Testing a 2-RDM bound against second-order perturbation theory: 8 electrons in 6 orbitals of dimethyl peroxide with its C1–O2–O3–C4 dihedral at 150°

Dimethyl peroxide (C₂H₆O₂, SMILES COOC, with its heavy atoms numbered from the left), turned about its O2–O3 bond so that the dihedral C1–O2–O3–C4 is 150° (from 113°). Bond lengths in Å: C1–O2 1.40; O2–O3 1.42. We keep 8 electrons in 6 localized RHF/6-31G orbitals, and freeze the other 26. Filled in the mean field: 1 = σ(C1–O2), 2 = σ(O2–O3), 3 = p(O2), 4 = p(O3). Empty: 5 = σ*(O2–O3), 6 = σ*(C1–O2).

H = Σ h_pq E_pq + ½ Σ (pq|rs)(E_pq E_rs − δ_qr E_ps), where E_pq = a_p†a_q + b_p†b_q, and a and b annihilate up and down electrons. Our bounds are for this finite model, defined by these rounded integrals, with h_pq = h_qp, (pq|rs) = (qp|rs) = (rs|pq) and all others zero. Repulsion integrals under 5 were replaced by their mean field. All energies are in millihartree.
h11 = −4685, h22 = −4746, h33 = −4330, h44 = −3691, h55 = −4075, h66 = −3127, h12 = −297, h13 = −3, h14 = 28, h15 = −122, h16 = 746, h24 = 14, h25 = −292, h26 = −63, h34 = −77, h46 = 2, h56 = 11
(11|11) = 827, (11|22) = 510, (11|33) = 656, (11|44) = 305, (11|55) = 522, (11|66) = 686, (22|22) = 717, (22|33) = 564, (22|44) = 564, (22|55) = 696, (22|66) = 430, (33|33) = 790, (33|44) = 331, (33|55) = 579, (33|66) = 546, (44|44) = 790, (44|55) = 579, (44|66) = 271, (55|55) = 719, (55|66) = 443, (66|66) = 652
(12|12) = 32, (13|13) = 64, (15|15) = 30, (16|16) = 176, (23|23) = 29, (24|24) = 29, (25|25) = 226, (26|26) = 18, (35|35) = 27, (36|36) = 25, (45|45) = 27, (56|56) = 19
(11|12) = 14, (11|15) = 11, (11|16) = −116, (11|24) = −7, (11|25) = 161, (11|26) = −20, (11|46) = 5, (11|56) = 10, (22|12) = 48, (22|15) = 34, (22|16) = −120, (22|26) = 15, (22|34) = 5, (33|12) = 22, (33|15) = 11, (33|16) = −180, (33|25) = 185, (33|26) = 12, (33|56) = 24, (44|12) = 24, (44|15) = 20, (44|16) = −39, (44|25) = −185, (44|26) = 18, (44|46) = −12, (44|56) = −14, (55|12) = 36, (55|15) = 26, (55|16) = −135, (55|26) = 19, (66|16) = −28, (66|25) = 126, (66|26) = −20, (66|46) = 7, (66|56) = 14
(12|15) = 29, (12|16) = −20, (12|25) = 7, (12|26) = −12, (12|56) = −19, (13|23) = 17, (13|24) = 6, (13|35) = 13, (13|36) = −33, (15|16) = −8, (15|26) = −15, (15|56) = −20, (16|25) = −72, (16|26) = −18, (16|56) = −10, (23|24) = 8, (23|35) = 26, (23|36) = −6, (24|45) = −26, (25|46) = 6, (25|56) = 18, (26|56) = 15

To see why a bound on the energy E of the lowest singlet is loose, we weaken the correlation. Let F = Σ ε_p n_p, where ε is the diagonal of the Fock matrix, and replace H by F + λ(H − F). Does the bound get the energy right to second order in λ, and which conditions make it do so? The variational 2-RDM (two-electron reduced density matrix) lower bound, or bootstrap, is a semidefinite program. Its unknowns are the one- and two-body moments (expectation values), and it minimizes ⟨H⟩ under conditions that the true state meets. The moments that it finds, the minimizer, need not be those of any state. They can be taken real, and averaged over spin rotations. We start with the sum rules ⟨N⟩ = 8, ⟨E_pq N⟩ = 8⟨E_pq⟩ and ⟨S²⟩ = 0, and with ⟨O†O⟩ ≥ 0 for every O that removes two electrons (the P condition), adds two (Q) or moves one (G). At each step we try further conditions, shortlist them by their results, and from that list keep the cheapest that gains at least two thirds as much as the best, as λ → 0 when we aim at weak coupling and otherwise at λ = 1.

For orbital 1, say, α1 = a1†a1, β1 = b1†b1, α1′ = 1 − α1, n1 = E11, m1 = 2 − n1, S1 is its spin, and z1, s1 and d1 project on zero, single and double occupation. A configuration lists the number of electrons in each orbital. The upper bound comes from a trial state, here the lowest singlet eigenvector, at −20423.743. Its main configurations, with their weights rounded down, are 222200 96.8%, 202220 1.9%, 022202 0.64%, 112211 0.24%, 222020 0.05%, 220220 0.04%. Numbers are computed in floating point unless they are called proved. Proved bounds are rounded outwards. Unproved energies and gains can be off by 1 in their last digit, as we round them so that they add up. Working uses the printed numbers, an expectation value given without working uses the unrounded moments, and a 0 may be a small number rounded.

The ε_p = h_pp + Σ_i [2(pp|ii) − (pi|pi)], summed over filled i, are −1012, −843, −531, −530, 367 and 520. The mean-field determinant has ⟨H⟩ = −20368.
Second-order perturbation theory lowers the energy by λ² times the sum over excitations of a squared matrix element divided by the rise in F. That is 226²/2420 ≈ 21.11 for 22→55, 176²/3064 ≈ 10.11 for 11→66, 4(15² − (−15)·(−72) + 72²)/2742 ≈ 6.32 for 12→56, 27²/1794 ≈ 0.41 for 44→55, 27²/1796 ≈ 0.41 for 33→55, 30²/2758 ≈ 0.33 for 11→55, 25²/2102 ≈ 0.30 for 33→66, 2·18²/2895 ≈ 0.22 for 12→66 and 0.25 for the rest, which add up to 39.46.

At λ = 1, ½ and ¼, the lowest singlet's energy less the determinant's, divided by λ², is −55.743, −45.983 and −42.424. The gaps that P, Q and G leave, divided by λ², are 1.847, 1.124 and 0.939. Their limit as λ → 0 comes from another semidefinite program, for the first- and second-order changes in the moments, and is 0.817. It isn't zero, so P, Q and G get even the second-order energy wrong.

Step 1. We aim at weak coupling, and look at λ = ¼, with the lowest eigenvector there as the trial state. We show a few of the moments, rounded, in units of 10⁻⁶. We mostly pick ones that differ a lot from the trial state's, or that a test below depends on.
moment | meaning | trial state | minimizer
d5 | σ*(O2–O3) doubly occupied | 692 | 721
m1n5 | holes in σ(C1–O2) times electrons in σ*(O2–O3) | 184 | 506
n5n6 | electrons in σ*(O2–O3) times electrons in σ*(C1–O2) | 153 | 527
S2·S5 | spin correlation of σ(O2–O3) and σ*(O2–O3) | −106 | −97
S5·S6 | spin correlation of σ*(O2–O3) and σ*(C1–O2) | −33 | −56
E52² | a pair from σ(O2–O3) to σ*(O2–O3) | −51001 | −51731
E61² | a pair from σ(C1–O2) to σ*(C1–O2) | −30859 | −32088
Against the trial state, the minimizer changes the terms of H that move no electrons by +0.060. Among the others, it saves most on moving a pair from σ(C1–O2) to σ*(C1–O2) (−0.054), then a pair from σ(O2–O3) to σ*(O2–O3) (−0.041).
With K = n5 + n6 electrons excited, ⟨K(K − 1)⟩/⟨K⟩ would be 1 for double excitations alone. It is 1.00 in the trial state and 1.35 in the minimizer, whose excitations come in larger bunches.

To leading order, a double excitation's probability is the square of its amplitude, the moment that moves two electrons from given filled to given empty spin orbitals. So the sum of those squares, divided by half the number of excited electrons, should be at most 1 to that order. It is 0.998 in the trial state and 1.024 in the minimizer, which gets more amplitude than it pays for in excited electrons.

To find the numbered tests, we scan thousands of simple inequalities at the minimizer, and pick a few that it breaks, favouring short ones with a large estimated gain.

(1) An odd number of electrons in σ(O2–O3) leaves a net spin. With Y = m2 − 1 and T = S2 + 2 S5, Y + 2Tz is odd, so its square is at least 1, and averaging over rotations gives 3Y² + 4T² ≥ 3.
⟨Y²⟩ = ⟨1 − m2 + 2 z2⟩ = 1000000 − 1487 + 2(671) = 999855
⟨T²⟩ = ⟨¾ s2 + 3 s5 + 4 S2·S5⟩ = ¾(145) + 3(121) + 4(−97) ≈ 84
⟨3Y² + 4T² − 3⟩ = 3(999855) + 4(84) − 3000000 = −99, which is impossible. The trial state gives 136.

(2) W = 3 S2·S5 + S5·S6 vanishes unless σ*(O2–O3) has an unpaired electron. If only orbital 2 has one too, W ≥ −9/4, and if only 6 has, W ≥ −¾. If both have, W is 1 in the quartet and −1 ± ½√7 in the doublets. So, rounding down, W ≥ −(19/8) s5.
⟨(19/8) s5 + 3 S2·S5 + S5·S6⟩ = (19/8)(121) + 3(−97) + (−56) ≈ −60, which is impossible. The trial state gives 11.3.

Erdahl's T1 condition is ⟨O†O + OO†⟩ ≥ 0 for any sum O of products of three annihilators. The three-body terms cancel. T2 is like T1, but for products of a creator followed by two annihilators. T2′ extends T2 by letting each of its two squares add its own single annihilators, on any of the same orbitals, to O. Braces limit O to some orbitals. Three sets in braces give the orbitals for each of O's three factors. Doublet or quartet limits O to that spin. We can ask that a few orbitals have a positive reduced density matrix, with only the electron numbers and spins that the other orbitals can complete. Its higher moments are new unknowns, shared with any other condition on those orbitals.
A condition's cost is its number of Lagrange multipliers: one for an equation or inequality, and r(r + 1)/2 for each spin block with r rows, which makes 2034 for P, Q and G.
Several candidates are chosen in advance, with each factor on all the filled or all the empty orbitals. They include two blocks of T2′ that we already expect, together, to get the second order right. To search for good orbitals for another condition, we estimate the gains of many choices at the λ that we look at, solve with up to three of the most promising, and list the best at that λ. Other candidates may just take the orbitals of a numbered test. In all we solve with 14 conditions, and list 13.
condition | cost | gap/λ² at 1 | at ½ | at ¼ | as λ → 0
(1) for every choice of orbitals | 30 | 1.846 | 1.107 | 0.925 | 0.809
(2) for every choice of orbitals | 120 | 1.834 | 1.059 | 0.889 | 0.780
T2′ on {1,2}†{1,2}{5,6} | 336 | 1.273 | 0.422 | 0.253 | 0.181
density matrices of {1,2,5}, {1,2,6}, {1,3,6} and {1,5,6} | 364 | 0.879 | 0.137 | 0.035 | 0.004
T2′ on {1,2}†{1,5,6}{1,5,6} | 372 | 1.144 | 0.381 | 0.209 | 0.156
T2′ on {1,2,3,4}†{5,6}{5,6} | 416 | 1.282 | 0.431 | 0.195 | 0.065
T1 on {1,2,3,4}{1,2,3,4}{5,6} | 606 | 1.532 | 0.716 | 0.560 | 0.498
T2 on {5,6}†{1,2,3,4}{1,2,3,4} | 606 | 1.847 | 1.124 | 0.939 | 0.817
T1 on {1,2,3,5,6} | 875 | 1.313 | 0.652 | 0.512 | 0.445
T2′ on {5,6}†{1,2,3,4}{1,2,3,4} | 1068 | 1.662 | 0.666 | 0.413 | 0.260
T2′ on {1,2,3,4}†{5,6}{5,6} plus T2′ on {5,6}†{1,2,3,4}{1,2,3,4} | 1484 | 1.282 | 0.425 | 0.181 | 0.000
doublet T1 | 2485 | 0.888 | 0.250 | 0.182 | 0.169
T2 on {1,2,3,4}†{1,2,3,4}{5,6} | 2608 | 1.189 | 0.413 | 0.230 | 0.145
The cheapest that gets the second order right, to these digits, is T2′ on {1,2,3,4}†{5,6}{5,6} plus T2′ on {5,6}†{1,2,3,4}{1,2,3,4}. We keep T2′ on {1,2}†{1,2}{5,6}.

Step 2. We aim at weak coupling, and look at λ = ¼, with the lowest eigenvector there as the trial state.
moment | meaning | trial state | minimizer
d5 | σ*(O2–O3) doubly occupied | 692 | 710
d6 | σ*(C1–O2) doubly occupied | 258 | 266
m4n6 | holes in p(O3) times electrons in σ*(C1–O2) | 2 | 75
n5n6 | electrons in σ*(O2–O3) times electrons in σ*(C1–O2) | 153 | 301
E52² | a pair from σ(O2–O3) to σ*(O2–O3) | −51001 | −51371

The ratio of squared amplitudes to excited pairs is now 1.004.

(3) This tests the amplitude for moving two electrons from σ(C1–O2) and σ*(O2–O3) to σ(O2–O3) and σ*(C1–O2) with the T2 operators u = b5†a2a5, v = b5†a1a6 and w = b6†a1a5, writing (u,v) for ⟨u†v + vu†⟩.
(u,u) = ⟨α2α5β5′ + α2′α5′β5⟩ = ⟨½ n5 − d5 + ⅔ S2·S5⟩ = ½(1556) − 710 + ⅔(−103) ≈ −0.7, which is already impossible
(v,v) = ⟨α1β5′α6 + α1′β5α6′⟩ = ⟨½ n6 + ¼ m1n5 − ¼ m1n6 − ¼ n5n6 + ⅓ S1·S5 + ⅓ S1·S6 + ⅓ S5·S6⟩ = ½(673) + ¼(278) − ¼(1121) − ¼(301) + ⅓(23) + ⅓(−104) + ⅓(−22) ≈ 16.2
(w,w) = ⟨α1α5β6′ + α1′α5′β6⟩ = ⟨½ n5 − ¼ m1n5 + ¼ m1n6 − ¼ n5n6 + ⅓ S1·S5 + ⅓ S1·S6 + ⅓ S5·S6⟩ = ½(1556) − ¼(278) + ¼(1121) − ¼(301) + ⅓(23) + ⅓(−104) + ⅓(−22) ≈ 879
(u,v) = ⟨a1†a6†a5a2⟩ = ⟨⅙ E12E65 − ⅙ E62E15⟩ = ⅙(59) − ⅙(41) = 3
(u,w) = ⟨−a2†b6†b5a1⟩ = ⟨−⅓ E21E65 − ⅙ E61E25⟩ = −⅓(687) − ⅙(−967) ≈ −68
(v,w) = ⟨−a6†b6†b5a5⟩ = ⟨−½ E65²⟩ = −½(217) = −108.5
For O = 6u + 3v + w, (O,O) = 36(−0.7) + 9(16.2) + 879 + 36(3) + 12(−68) + 6(−108.5) ≈ −359, which is impossible. The trial state gives 175.

(4) W = 5 S1·S6 − 3 S2·S6 vanishes unless σ*(C1–O2) has an unpaired electron. If only orbital 1 has one too, W ≥ −15/4, and if only 2 has, W ≥ −¾. If both have, W is ½ in the quartet and −4 or 3 in the doublets. So W ≥ −4 s6.
⟨4 s6 + 5 S1·S6 − 3 S2·S6⟩ = 4(142) + 5(−104) − 3(23) = −21, which is impossible. The trial state gives 16.5.

We solve with 16 conditions, and list 10.
condition | cost | gap/λ² at 1 | at ½ | at ¼ | as λ → 0
density matrix of {1,2,6} | 91 | 1.108 | 0.317 | 0.168 | 0.108
density matrices of {1,2,6}, {1,4,6}, {1,5,6} and {2,3,5} | 364 | 0.884 | 0.198 | 0.090 | 0.059
density matrix of {1,2,5,6} | 507 | 0.228 | 0.052 | 0.016 | 0.001
T1 on {1,2,3,4}{1,2,3,4}{5,6} | 606 | 1.181 | 0.361 | 0.223 | 0.158
T2 on {5,6}†{1,2,3,4}{5,6} | 664 | 1.122 | 0.291 | 0.148 | 0.104
T1 on {1,2,4,5,6} | 875 | 0.973 | 0.266 | 0.161 | 0.131
T2′ on {1,2,3,4}†{5,6}{5,6} plus T2′ on {5,6}†{1,2,3,4}{1,2,3,4} | 1484 | 1.077 | 0.284 | 0.107 | 0.000
T2′ on {1,2,5,6}†{1,6}{2,5,6} | 1588 | 0.552 | 0.111 | 0.049 | 0.034
doublet T2 on {1,2,4,5}†{1,2,6}{2,5,6} | 1596 | 0.744 | 0.166 | 0.088 | 0.067
T2 on {1,2,3,4}†{1,2,3,4}{5,6} | 2608 | 1.179 | 0.383 | 0.216 | 0.145
The cheapest that gets the second order right, to these digits, is T2′ on {1,2,3,4}†{5,6}{5,6} plus T2′ on {5,6}†{1,2,3,4}{1,2,3,4}. We keep the density matrices of {1,2,6}, {1,4,6}, {1,5,6} and {2,3,5}.

Step 3. We aim at full strength, and look at λ = 1. The unit is now 10⁻⁴.
moment | meaning | trial state | minimizer
m1n5 | holes in σ(C1–O2) times electrons in σ*(O2–O3) | 43 | 67
m2n6 | holes in σ(O2–O3) times electrons in σ*(C1–O2) | 43 | 65
n5n6 | electrons in σ*(O2–O3) times electrons in σ*(C1–O2) | 34 | 74
E52² | a pair from σ(O2–O3) to σ*(O2–O3) | −2783 | −2808
E51E62 | electrons from σ(C1–O2) to σ*(O2–O3) and from σ(O2–O3) to σ*(C1–O2) | −103 | −28
Against the trial state, the minimizer changes the terms of H that move no electrons by +1.90. Among the others, it saves most on moving two electrons from σ(C1–O2) and σ(O2–O3) to σ*(O2–O3) and σ*(C1–O2) (−0.72), then a pair from σ(O2–O3) to σ*(O2–O3) (−0.57), then a pair from σ(C1–O2) to σ*(C1–O2) (−0.46).

We solve with 8 conditions, and list 6.
condition | cost | gap/λ² at 1 | at ½ | at ¼ | as λ → 0
T1 on {1,2,3,4}{5,6}{5,6} | 146 | 0.880 | 0.198 | 0.090 | 0.059
density matrices of {1,2,4,5} and {1,2,5,6} | 1014 | 0.150 | 0.022 | 0.004 | 0.000
T2′ on {5,6}†{1,2,3,4}{1,2,3,4} | 1068 | 0.844 | 0.173 | 0.060 | 0.016
quartet T2 on {1,2,4,5,6} | 1275 | 0.307 | 0.040 | 0.009 | 0.000
T2 on {1,2,3,4}†{1,2,3,4}{5,6} | 2608 | 0.845 | 0.183 | 0.082 | 0.051
all of T1 | 2695 | 0.552 | 0.080 | 0.019 | 0.002
The cheapest that gets the second order right, to these digits, is the density matrices of {1,2,4,5} and {1,2,5,6}. We keep the density matrices of {1,2,4,5} and {1,2,5,6}.

At λ = 1 the gap is now 0.150, and the error in the second-order energy has gone from 0.817 to 0.000. Leaving out each addition in turn would lose 0.000, 0.009 and 0.734 at λ = 1. For comparison, P, Q and G would leave 0.888 with all of T1 at a cost of 2695, or 0.011 with all of T2′ at a cost of 30201.

For the conditions that we kept, the Lagrange multipliers write H as a constant plus terms with nonnegative expectation values (a sum-of-squares certificate, too long to print). Rounding them and the trial state, checking in exact arithmetic and rounding the result outwards proves −20423.893 ≤ E ≤ −20423.743.
Evaluating the certificate in the trial state shows where the remaining gap is, rounded so as to add up: 0.019 in P, 0.046 in Q, 0.029 in G, 0.005 in the density matrices of {1,2,6}, {1,4,6}, {1,5,6} and {2,3,5} and 0.051 in the density matrices of {1,2,4,5} and {1,2,5,6}. The other condition has under 0.001.